Closing an energy window from both sides: 6 electrons in 6 orbitals of the molecule CC=C1BC1C with its C2–C3 bond stretched to 2.35 Å

The molecule C₅H₉B (SMILES CC=C1BC1C, with its heavy atoms numbered from the left), with its C2–C3 bond stretched from 1.33 to 2.35 Å. Bond lengths in Å: C3–B 1.49. We keep 6 electrons in 6 localized RHF/6-31G orbitals, and freeze the other 38. Filled in the mean field: 1 = σ(C2–C3), 2 = σ(C3–B), 3 = π(C3–B). Empty: 4 = p(C2), 5 = σ*(C3–B), 6 = σ*(C2–C3).

H = Σ h_pq E_pq + ½ Σ (pq|rs)(E_pq E_rs − δ_qr E_ps), where E_pq = a_p†a_q + b_p†b_q, and a and b annihilate up and down electrons. Our bounds are for this finite model, defined by these rounded integrals, with h_pq = h_qp, (pq|rs) = (qp|rs) = (rs|pq) and all others zero. Repulsion integrals under 6 were replaced by their mean field. All energies are in millihartree.
h11 = −2114, h22 = −2579, h33 = −2070, h44 = −1633, h55 = −1603, h66 = −2085, h12 = −57, h15 = −10, h16 = 167, h25 = −276, h26 = 2, h34 = 77, h45 = 1, h46 = 1, h56 = 136
(11|11) = 580, (11|22) = 265, (11|33) = 263, (11|44) = 491, (11|55) = 231, (11|66) = 388, (22|22) = 624, (22|33) = 452, (22|44) = 203, (22|55) = 537, (22|66) = 475, (33|33) = 426, (33|44) = 210, (33|55) = 407, (33|66) = 424, (44|44) = 580, (44|55) = 180, (44|66) = 299, (55|55) = 534, (55|66) = 406, (66|66) = 575
(12|12) = 9, (13|13) = 7, (14|14) = 57, (15|15) = 9, (16|16) = 82, (23|23) = 59, (25|25) = 124, (26|26) = 49, (34|34) = 20, (35|35) = 22, (36|36) = 18, (46|46) = 11, (56|56) = 24
(11|12) = 18, (11|15) = −36, (11|16) = 94, (11|25) = 46, (11|26) = −32, (11|34) = 38, (11|56) = −19, (22|12) = −10, (22|15) = 22, (22|16) = −80, (22|25) = 80, (22|26) = 33, (22|34) = −53, (22|56) = 21, (33|15) = 9, (33|16) = −63, (33|25) = 58, (33|26) = 14, (33|34) = −46, (33|56) = 20, (44|12) = 9, (44|15) = −33, (44|16) = 107, (44|25) = 30, (44|26) = −19, (44|34) = 60, (44|56) = −16, (55|12) = −18, (55|15) = 28, (55|16) = −65, (55|25) = 8, (55|26) = 35, (55|34) = −47, (55|56) = 22, (66|12) = 15, (66|15) = −6, (66|16) = −67, (66|25) = 113, (66|26) = −10, (66|34) = −32, (66|56) = 18
(12|25) = 16, (12|26) = −18, (12|56) = −9, (13|14) = 13, (13|36) = −7, (13|46) = 6, (14|46) = 22, (15|16) = −15, (15|25) = −10, (15|34) = −7, (16|25) = −24, (16|34) = 31, (16|56) = −11, (23|24) = −12, (23|35) = 13, (25|26) = −13, (25|34) = −10, (26|34) = −7, (26|56) = 28, (34|56) = −8

We want a narrow window on the energy E of the lowest singlet. Is the lower bound or the trial state more at fault? The variational 2-RDM (two-electron reduced density matrix) lower bound, or bootstrap, is a semidefinite program. Its unknowns are the one- and two-body moments (expectation values), and it minimizes ⟨H⟩ under conditions that the true state meets. The moments that it finds, the minimizer, need not be those of any state. They can be taken real, and averaged over spin rotations. We start with the sum rules ⟨N⟩ = 6, ⟨E_pq N⟩ = 6⟨E_pq⟩ and ⟨S²⟩ = 0, and with ⟨O†O⟩ ≥ 0 for every O that removes two electrons (the P condition), adds two (Q) or moves one (G). At each step we try further conditions, going on to larger ones, up to a limit, if none gains much. We shortlist them by their results, and from that list keep the cheapest that gains at least nine tenths as much as the best. We then try some larger trial states, and take the smallest that would gain more than that condition did. As if full CI were out of reach, we allow at most 148 coefficients.

For orbital 1, say, α1 = a1†a1, β1 = b1†b1, α1′ = 1 − α1, n1 = E11, m1 = 2 − n1, S1 is its spin, and z1, s1 and d1 project on zero, single and double occupation. A configuration lists the number of electrons in each orbital. The upper bound comes from a cheap configuration-interaction (CI) trial state, here CI in the configurations 222000, 202020, 121101 and 022200, at −8149.361. Its main configurations, with their weights rounded down, are 222000 96.7%, 121101 1.4%, 022200 1.2%, 202020 0.55%. We start from the minimizer's likeliest configuration, and add others, now and later, in order of their gains in perturbation theory. Numbers are computed in floating point unless they are called proved. Proved bounds are rounded outwards. Unproved energies and gains can be off by 1 in their last digit, as we round them so that they add up. Working uses the printed numbers, an expectation value given without working uses the unrounded moments, and a 0 may be a small number rounded.

Step 1. P, Q and G give −8193.387, which leaves a gap of 44.026. We show a few of the moments, rounded, in units of 10⁻⁴. We mostly pick ones that differ a lot from the trial state's, or that a test below depends on.
moment | meaning | trial state | minimizer
m3 | holes in π(C3–B) | 149 | 3342
m1n6 | holes in σ(C2–C3) times electrons in σ*(C2–C3) | 149 | 1960
m3n4 | holes in π(C3–B) times electrons in p(C2) | 149 | 3619
n4n6 | electrons in p(C2) times electrons in σ*(C2–C3) | 149 | 1695
S3·S4 | spin correlation of π(C3–B) and p(C2) | −109 | −2243
E61 | an electron from σ(C2–C3) to σ*(C2–C3) | 0 | −2793
E64² | a pair from p(C2) to σ*(C2–C3) | 0 | 203
Against the trial state, the minimizer changes the terms of H that move no electrons by +122.74. Among the others, it saves most on moving an electron from σ(C2–C3) to σ*(C2–C3) (−65.25), then an electron from σ*(C3–B) to σ*(C2–C3) (−20.51), then an electron from π(C3–B) to p(C2) (−19.82).

Erdahl's T1 condition is ⟨O†O + OO†⟩ ≥ 0 for any sum O of products of three annihilators. The three-body terms cancel. T2 is like T1, but for products of a creator followed by two annihilators. The negative eigenvalues of the whole T1 matrix, over spin orbitals, add up to −3476 in those units, with most weight on products of the orbitals 146 (11%), 235 (9%), 144 (8%) and 134 (8%). Those of T2 add up to −16076, led by 3†14 (6%), 4†36 (4%), 3†16 (4%) and 1†34 (4%).

To find the numbered tests, we scan thousands of simple inequalities at the minimizer, and pick a few that it breaks, favouring short ones with a large estimated gain.

(1) An orbital that is empty or doubly occupied acts as a spin ½ (Anderson's pseudospin), which adding a pair flips. W = ¼[(n4 − 1)(n6 − 1) + (E46² + E64²)] is a product of the pseudospins of p(C2) and σ*(C2–C3). It is ¼ or −¾ if neither is singly occupied, and otherwise 0. So W ≤ ¼(1 − s4).
⟨¼(1 − s4) − W⟩ = ⟨¼ n6 + ½ d4 − ¼ n4n6 − ½ E64²⟩ = ¼(1625) + ½(141) − ¼(1695) − ½(203) = −48.5, which is impossible. The trial state gives 61. Mixing in 48.5/109.5 ≈ 44% of the trial state would repair it, so alone it can close at most that much of the gap.

(2) This tests the amplitude for moving two electrons from π(C3–B) and p(C2) to σ(C2–C3) and σ*(C2–C3) with the T1 operators u = a1b4a6, v = a3a4b4 and w = b1a4a6, writing (u,v) for ⟨u†v + vu†⟩.
(u,u) = ⟨α1β4α6 + α1′β4′α6′⟩ = ⟨α1′ − α1′β4 − α1′α6 + β4α6⟩ = 913 − 617 − 774 + 539 = 61
(v,v) = ⟨α3α4β4 + α3′α4′β4′⟩ = ⟨α3′ − α3′α4 − α3′β4 + α4β4⟩ = 1671 − 1653 − 157 + 141 = 2
(w,w) = ⟨β1α4α6 + β1′α4′α6′⟩ = ⟨β1′ − β1′α4 − β1′α6 + α4α6⟩ = 913 − 617 − 206 + 309 = 399
(u,v) = ⟨−a1†a6†a4a3⟩ = 17
(u,w) = ⟨−a1†b4†b1a4⟩ = 228
(v,w) = ⟨−a6†b1†b4a3⟩ = 133
For O = 3u + 3v − 2w, (O,O) = 9(61) + 9(2) + 4(399) + 18(17) − 12(228) − 12(133) = −1863, which is impossible. The trial state gives 689. So alone it can close at most 1863/2552 ≈ 73% of the gap.

Braces limit O to some orbitals. Three sets in braces give the orbitals for each of O's three factors. Doublet or quartet limits O to that spin. We can ask that a few orbitals have a positive reduced density matrix, with only the electron numbers and spins that the other orbitals can complete. Its higher moments are new unknowns, shared with any other condition on those orbitals.
A condition's cost is its number of Lagrange multipliers: one for an equation or inequality, and r(r + 1)/2 for each spin block with r rows, which makes 2034 for P, Q and G. Its least eigenvalue is that of its matrix at the current minimizer, in the moments' units, with a row for each distinct product of operators. Its gain is the rise in the bound when we add it and solve again. A density matrix has a row for each allowed state. Higher moments are chosen to make the least eigenvalue as large as possible, even where kept conditions share them.
To search for good orbitals for a type of condition, we estimate the gains of many choices, solve with up to three of the most promising, and list the best. Other candidates may just take the orbitals of a numbered test. In all we solve with 13 conditions, and list 7.
condition | cost | least eigenvalue | gain
(2) alone | 1 | – | 0.971
(1) alone | 1 | – | 0.141
density matrix of {2,3} | 15 | −6.0 | 0.030
T1 on {4}{1,3}{4,6} | 24 | −104 | 1.172
(1) for every choice of orbitals | 30 | – | 0.170
quartet T1 on {2,3,4,5,6} | 55 | −34 | 0.424
T2 on {1,4,6}†{3}{1,4,6} | 216 | −137 | 1.586
We keep T2 on {1,4,6}†{3}{1,4,6}, and the gap falls to 42.440.

We can also lower the upper bound. The trial state has 5 coefficients, one for each spin-adapted configuration, and we try some with more.
trial state | coefficients | fall in energy
the same CI with 022002, 221100, 202002 and 121110 added | 10 | 14.512
CI with no singly occupied orbital (DOCI) | 20 | −0.203
CI with at most two singly occupied orbitals | 110 | 3.479
multireference CISD (up to two electrons moved from 222000 or 121101) | 129 | 30.966
We move to the same CI with 022002, 221100, 202002 and 121110 added, at −8163.873, and the gap falls to 27.928.

Step 2.
moment | meaning | trial state | minimizer
m3 | holes in π(C3–B) | 1268 | 3477
z2 | σ(C3–B) empty | 58 | 109
m2n6 | holes in σ(C3–B) times electrons in σ*(C2–C3) | 45 | 316
S3·S4 | spin correlation of π(C3–B) and p(C2) | −906 | −2293
E61 | an electron from σ(C2–C3) to σ*(C2–C3) | −800 | −2961
With K = n4 + n5 + n6 electrons excited, ⟨K(K − 1)⟩/⟨K⟩ would be 1 for double excitations alone. It is 0.75 in the trial state and 0.90 in the minimizer, whose excitations come in larger bunches.

The negative eigenvalues of T1 add up to −2991, led by 235 (12%), 146 (11%), 144 (7%) and 256 (6%). Those of T2 add up to −12775, led by 3†14 (5%), 4†36 (4%), 4†25 (3%) and 3†34 (3%).

(3) The spin of π(C3–B) can couple to σ(C3–B) only while that holds one electron, and S2·S3 is −¾ in a singlet and ¼ in a triplet. So S2·S3 ≤ ¼ s2.
⟨¼ s2 − S2·S3⟩ = ¼(47) − 22 = −10.25, which is impossible. The trial state gives 0.

(4) X = α5 + α6 − α2′ takes integer values, so X(X − 1) ≥ 0.
⟨½X(X − 1)⟩ = ⟨α2′ − α2′α5 − α2′α6 + α5α6⟩ = 133 − 100 − 82 + 43 = −6, which is impossible. The trial state gives 0.

We solve with 12 conditions, and list 7.
condition | cost | least eigenvalue | gain
density matrix of {2,3} | 15 | −5.1 | 0.025
T1 on {4}{1,3}{4,6} | 24 | −52 | 0.192
(3) for every choice of orbitals | 30 | – | 0.025
quartet T1 on {2,3,4,5,6} | 55 | −46 | 0.367
T2 on {3,4}†{4}{1,5,6} | 99 | −67 | 0.524
density matrix of {2,5,6} | 105 | −2.8 | 0.604
quartet T2 on {1,3,4,6} | 300 | −136 | 1.858
We keep quartet T2 on {1,3,4,6}, and the gap falls to 26.070.

trial state | coefficients | fall in energy
the same CI with 122001, 220200, 202011 and 211101 added | 15 | 7.479
the same CI with 122001, 220200, 202011, 211101, 021102, 112011, 101121 and 111111 added | 25 | 11.213
CISDT (up to three electrons moved from 222000) | 120 | 16.167
multireference CISD (up to two electrons moved from 222000 or 121101) | 129 | 16.454
We move to the same CI with 122001, 220200, 202011 and 211101 added, at −8171.352, and the gap falls to 18.591.

Step 3.
moment | meaning | trial state | minimizer
m3 | holes in π(C3–B) | 2089 | 3391
z2 | σ(C3–B) empty | 70 | 106
m1n6 | holes in σ(C2–C3) times electrons in σ*(C2–C3) | 1001 | 1782
S3·S4 | spin correlation of π(C3–B) and p(C2) | −1459 | −2221
E61 | an electron from σ(C2–C3) to σ*(C2–C3) | −2193 | −2968
Against the trial state, the minimizer changes the terms of H that move no electrons by +61.52. Among the others, it saves most on moving an electron from σ(C2–C3) to σ*(C2–C3) (−28.72), then an electron from π(C3–B) to p(C2) (−11.40), then an electron from σ*(C3–B) to σ*(C2–C3) (−8.98).
⟨K(K − 1)⟩/⟨K⟩ is 0.86, against 0.67 in the trial state.

The negative eigenvalues of T1 add up to −2463, led by 235 (15%), 146 (13%), 256 (6%) and 136 (5%). Those of T2 add up to −9944, led by 4†25 (4%), 3†16 (3%), 1†25 (3%) and 1†16 (3%).

(5) This tests the amplitude for moving two electrons from σ(C3–B) and π(C3–B) to p(C2) and σ*(C2–C3) with the T2 operators u = b2†a2a4, v = b2†a2a3 and w = b6†a2a3.
(u,u) = ⟨α2β2′α4 + α2′β2α4′⟩ = ⟨α2′ − α2′β2′ − α2′α4 + β2′α4⟩ = 137 − 106 − 66 + 29 = −6, which is already impossible
(v,v) = ⟨α2β2′α3 + α2′β2α3′⟩ = ⟨β2′ − α2′β2′ + α2′α3′ − β2′α3′⟩ = 137 − 106 + 46 − 37 = 40
(w,w) = ⟨α2α3β6′ + α2′α3′β6⟩ = ⟨1 − α2′ − α3′ − β6 + α2′α3′ + α2′β6 + α3′β6⟩ = 10000 − 137 − 1696 − 820 + 46 + 78 + 431 = 7902
(u,v) = ⟨−a4†a3α2′ + a4†a3β2′⟩ = −40 + 15 = −25
(u,w) = ⟨−a4†b6†b2a3⟩ = −288
(v,w) = ⟨−b6†b2 + b6†b2α2′ + b6†b2α3′⟩ = −277 + (−12) + 96 = −193
For O = 19u + 9v + w, (O,O) = 361(−6) + 81(40) + 7902 + 342(−25) + 38(−288) + 18(−193) = −13992, which is impossible. The trial state gives 4755.

(6) This tests the amplitude for moving two electrons from σ(C3–B) and σ*(C3–B) to σ(C2–C3) and σ*(C2–C3) with the T1 operators u = b2a5a6, v = a1a6b6 and w = a1a4b4.
(u,u) = ⟨β2α5α6 + β2′α5′α6′⟩ = ⟨β2′ − β2′α5 − β2′α6 + α5α6⟩ = 137 − 91 − 78 + 44 = 12
(v,v) = ⟨α1α6β6 + α1′α6′β6′⟩ = ⟨α1′ − α1′α6 − α1′β6 + α6β6⟩ = 932 − 753 − 138 + 120 = 161
(w,w) = ⟨α1α4β4 + α1′α4′β4′⟩ = ⟨α1′ − α1′α4 − α1′β4 + α4β4⟩ = 932 − 351 − 557 + 148 = 172
(u,v) = ⟨a1†b6†b2a5⟩ = 71
(u,w) = 0
(v,w) = ⟨a6†b6†b4a4⟩ = 80
For O = 4u − 2v + w, (O,O) = 16(12) + 4(161) + 172 − 16(71) + 8(0) − 4(80) = −448, which is impossible. The trial state gives 268. So alone it can close at most 448/716 ≈ 63% of the gap.

We solve with 11 conditions, and list 7.
condition | cost | least eigenvalue | gain
(6) alone | 1 | – | 0.335
T2 on {2,6}†{2}{3,4} | 46 | −32 | 0.225
density matrix of {2,5,6} | 105 | −2.6 | 0.606
T1 on {1,2}{4,6}{4,5,6} | 157 | −57 | 0.958
quartet T1 | 210 | −62 | 0.669
T2 on {1,2,5,6}†{3}{1,2,5,6} | 664 | −48 | 0.829
quartet T2 on {1,2,5,6}†{2,4,5,6}{3,4,5,6} | 820 | −38 | 1.133
We keep quartet T2 on {1,2,5,6}†{2,4,5,6}{3,4,5,6}, and the gap falls to 17.458.

trial state | coefficients | fall in energy
the same CI with 021102 and 112011 added | 18 | 2.048
the same CI with 021102, 112011, 122010 and 201120 added | 20 | 3.926
CI with a fixed number of electrons in each group of orbitals (2 in {1,6}, 2 in {2,5}, 2 in {3,4}) | 37 | −9.021
CISD (up to two electrons moved from 222000) | 55 | 3.585
We move to the same CI with 021102 and 112011 added, at −8173.400, and the gap falls to 15.410.

Step 4.
moment | meaning | trial state | minimizer
m3 | holes in π(C3–B) | 2238 | 3371
m1n4 | holes in σ(C2–C3) times electrons in p(C2) | 1272 | 1811
m1n6 | holes in σ(C2–C3) times electrons in σ*(C2–C3) | 1104 | 1781
S3·S4 | spin correlation of π(C3–B) and p(C2) | −1559 | −2212
E61 | an electron from σ(C2–C3) to σ*(C2–C3) | −2150 | −2951
⟨K(K − 1)⟩/⟨K⟩ is 0.84, against 0.68 in the trial state.

The negative eigenvalues of T1 add up to −1742, led by 235 (15%), 146 (14%), 256 (7%) and 134 (6%). Those of T2 add up to −6992, led by 3†16 (4%), 3†14 (3%), 6†14 (3%) and 4†25 (3%).

(7) This tests the amplitude for moving an electron from σ*(C3–B) to σ*(C2–C3) with the T1 operators u = a1a4a6, v = a1a4a5 and w = a1a2a4.
(u,u) = ⟨α1α4α6 + α1′α4′α6′⟩ = ⟨α1′ − α1′α4 − α1′α6 + α4α6⟩ = 938 − 350 − 749 + 233 = 72
(v,v) = ⟨α1α4α5 + α1′α4′α5′⟩ = ⟨α1′ − α1′α4 − α1′α5 + α4α5⟩ = 938 − 350 − 151 + 81 = 518
(w,w) = ⟨α1α2α4 + α1′α2′α4′⟩ = ⟨α4 + α1′α2′ − α1′α4 − α2′α4⟩ = 1720 + 57 − 350 − 58 = 1369
(u,v) = ⟨−a6†a5α1′ + a6†a5α4⟩ = −(−297) + (−92) = 205
(u,w) = ⟨a6†a2α1′ − a6†a2α4⟩ = −30 − 123 = −153
(v,w) = ⟨a5†a2α1′ − a5†a2α4⟩ = −29 − (−102) = 73
For O = 8u − 3v + w, (O,O) = 64(72) + 9(518) + 1369 − 48(205) + 16(−153) − 6(73) = −2087, which is impossible. The trial state gives 1084.

We solve with 11 conditions, and list 6.
condition | cost | least eigenvalue | gain
(7) with any coefficients | 6 | −29 | 0.303
T1 on {1,2}{4,6}{4,5,6} | 157 | −29 | 0.413
T2 on {1,3,4}†{1,3}{1,4} | 276 | −16 | 0.062
quartet T2 on {1,4,5,6}†{1,4,6}{3,4,6} | 300 | −33 | 0.391
density matrix of {1,2,5,6} | 860 | −1.6 | 2.190
T1 on {3,4}{1,2,3,6}{1,2,3,5,6} | 1082 | −83 | 1.753
We keep the density matrix of {1,2,5,6}, and the gap falls to 13.220.

trial state | coefficients | fall in energy
the same CI with 122010 and 201120 added | 20 | 1.878
the same CI with 122010, 201120, 111111 and 101121 added | 27 | 3.976
the same CI with 122010, 201120, 111111, 101121, 120201, 022011, 020202 and 220002 added | 31 | 6.120
CISD (up to two electrons moved from 222000) | 55 | 1.537
We move to the same CI with 122010, 201120, 111111 and 101121 added, at −8177.376, and the gap falls to 9.244.

We stop here, at our limit of four steps.

T2′ extends T2 by letting each of its two squares add its own single annihilators, on any of the same orbitals, to O.
These four additions cost 2196. Leaving out each addition in turn would lose 0.000, 2.099, 0.027 and 2.190. So T2 on {1,4,6}†{3}{1,4,6} could now be dropped. For comparison, with the last trial state, P, Q and G would leave 8.011 with all of T1 at a cost of 2695, or 5.759 with all of T2′ at a cost of 30201.

For the conditions that we kept, the Lagrange multipliers write H as a constant plus terms with nonnegative expectation values (a sum-of-squares certificate, too long to print). Rounding them and the trial state, checking in exact arithmetic and rounding the result outwards proves −8186.621 ≤ E ≤ −8177.375.
Evaluating the certificate in the trial state shows where the remaining gap is, rounded so as to add up: 1.143 in P, 1.099 in Q, 4.420 in G, 0.922 in quartet T2 on {1,3,4,6}, 0.102 in quartet T2 on {1,2,5,6}†{2,4,5,6}{3,4,5,6} and 1.558 in the density matrix of {1,2,5,6}. The other condition has under 0.001. Full CI, which is affordable here, gives −8182.352, so 4.976 of the gap is the trial state's own error.